Cutting a seven-site cluster with 12 bonds into fragments: lower bounds in the Hubbard model

The seven sites have one orbital each, and the 12 bonds are 1–2–…–7, 1–5, 2–6, 2–7, 4–6, 4–7 and 5–7. The Hamiltonian is H = −Σ tᵢⱼhᵢⱼ + U Σ nᵢ↑nᵢ↓, where hᵢⱼ = Σσ (c†ᵢσ cⱼσ + h.c.) hops along a bond. The hopping tᵢⱼ is 1.5 on 4–5, and 1 on the other bonds, with U = 12.

We bound E₀, the lowest energy of this finite lattice model with seven electrons, using interacting pieces of at most six sites.

Bounds are rounded outwards (lower ones down, upper ones up), unless marked “about”. Gaps and percentages come from the printed numbers.

From above, the best determinant found gives −1.621 and a Lanczos vector of spin 1/2 over 1225 determinants gives E₀ ≤ −2.147, with a hopping energy of −4.08. For a lower bound, put xᵢ = nᵢ − 1 and qᵢ = xᵢ²/2. Since Σxᵢ = 0, the on-site terms equal 12Σqᵢ, and any multiple μΣxᵢ can be subtracted. If H is cut into pieces, E₀ is at least the sum of their lowest eigenvalues, each taken over all electron numbers N and spins S (Anderson's bound).

Start with the stars (a site and its neighbours). A piece that lies inside a larger one is dropped. Each term is shared equally among those of the six pieces that contain it. Here μ = 0. Like pieces share a row.

piece | how many | N, S | energy ≥
−(1/2)(h₁₂ + h₂₃ + h₂₆ + h₂₇) − (1/4)h₆₇ + 4(q₁ + q₃) + 3(q₂ + q₆ + q₇) | 1 | 5, 3/2 | −0.70243
−(1/2)(h₁₂ + h₁₅) + 4q₁ + 3(q₂ + q₅) | 2 | 3, 1/2 | −0.39972
−(1/2)(h₁₅ + h₄₅) − (1/3)(h₄₆ + h₄₇ + h₅₆ + h₅₇) − (1/4)h₆₇ + 4q₁ + 3(q₄ + q₅ + q₆ + q₇) | 2 | 5, 1/2 | −0.64445
−(1/2)(h₂₆ + h₂₇ + h₄₅) − (1/3)(h₄₆ + h₄₇ + h₅₆ + h₅₇) − (1/4)h₆₇ + 3(q₂ + q₄ + q₅ + q₆ + q₇) | 1 | 5, 1/2 | −0.90322

So E₀ ≥ −0.70243 − 2×0.39972 − 2×0.64445 − 0.90322 = −3.69399. The pieces' ground states disagree: ⟨h₄₅⟩ is 0.51 in {1, 4, 5, 6, 7} but 1.11 in {2, 4, 5, 6, 7} (the symmetry-averaged trial state has 0.84), and ⟨q₂⟩ is 0.026 in {1, 2, 5} but 0.082 in {1, 2, 3, 6, 7} (the trial state has 0.025). Moving a little of a term to the piece where it contributes the higher energy raises the sum.

The next table tunes the shares, then adds a free-electron piece that spans the whole graph (its minimum is −Σ|one-electron levels|), and then lets overlapping pieces trade terms Sᵢ·Sⱼ, xᵢxⱼ and longer hops that cancel in the sum. Each entry has its own tuned μ.

pieces | how many | sites in each | equal | tuned | free piece | trades | gap/hopping energy | seconds
bonds | 12 | 2 | −11.896 | −11.650 | −7.418 | −7.418 | 129% | 0.8
stars | 6 | 3–5 | −3.694 | −2.772 | −2.772 | −2.585 | 11% | 3.6
connected triples | 22 | 3 | −6.440 | −4.267 | −4.267 | −4.250 | 52% | 2.2
triangles and squares | 9 | 3–4 | −4.814 | −4.026 | −4.026 | −3.897 | 43% | 0.8
connected sets of four | 28 | 4 | −4.904 | −3.343 | −3.343 | −3.079 | 23% | 6.5
fused triangles and squares (joined in pairs where they share a bond) | 5 | 4–6 | −2.974 | −2.782 | −2.782 | −2.687 | 13% | 5.0

For the stars, the three steps remove 60%, 0% and 12% of the equal shares' gap. The stars end above the fused triangles and squares, although the latter have up to six sites. Without the free piece, the tuned bonds do worse than simply dropping U, which gives about −10.60.

Here is a whole certificate on the stars, with the shares from the column “tuned” rounded. Here μ = 0.6. Copies are images under the symmetries of H. A piece's slack is its mean in the symmetry-averaged trial state less its bound.

piece | copies | N, S | energy ≥ | slack
−0.65(h₁₂ + h₂₃) − 0.6(h₂₆ + h₂₇) − 0.2h₆₇ + 1.4(q₁ + q₃) + 12q₂ + 1.65(q₆ + q₇) − 0.55(x₁ + x₃) − 0.6x₂ − 0.5(x₆ + x₇) | 1 | 6, 0 | −0.630 | 0.118
−0.35h₁₂ − 0.4h₁₅ + 8.2q₁ + 0.5q₅ + 0.05(x₁ + x₅) | 2 | 3, 1/2 | −0.221 | 0.107
−0.6(h₁₅ + h₄₅) − 0.15(h₄₆ + h₄₇) − 0.4(h₅₆ + h₅₇) − 0.1h₆₇ + 2.4q₁ + 1.45q₄ + 8.55q₅ + 0.85(q₆ + q₇) − 0.1x₁ − 0.35x₄ − 0.05x₅ − 0.15(x₆ + x₇) | 2 | 5, 1/2 | −0.558 | 0.122
−0.4(h₂₆ + h₂₇) − 0.3h₄₅ − 0.45(h₄₆ + h₄₇ + h₅₆ + h₅₇) − 0.6h₆₇ + 1.5(q₄ + q₅) + 8.65(q₆ + q₇) − 0.25(x₄ + x₅) + 0.2(x₆ + x₇) | 1 | 5, 1/2 | −0.620 | 0.086

So E₀ ≥ −0.630 − 2×0.221 − 2×0.558 − 0.620 = −2.808. The slacks of all copies add up to 0.662, which is this certificate's gap up to rounding, and 37% of that lies in the piece on {1, 4, 5, 6, 7} and its image. The best entry in the table of all the cuts gives −2.585 ≤ E₀ ≤ −2.147.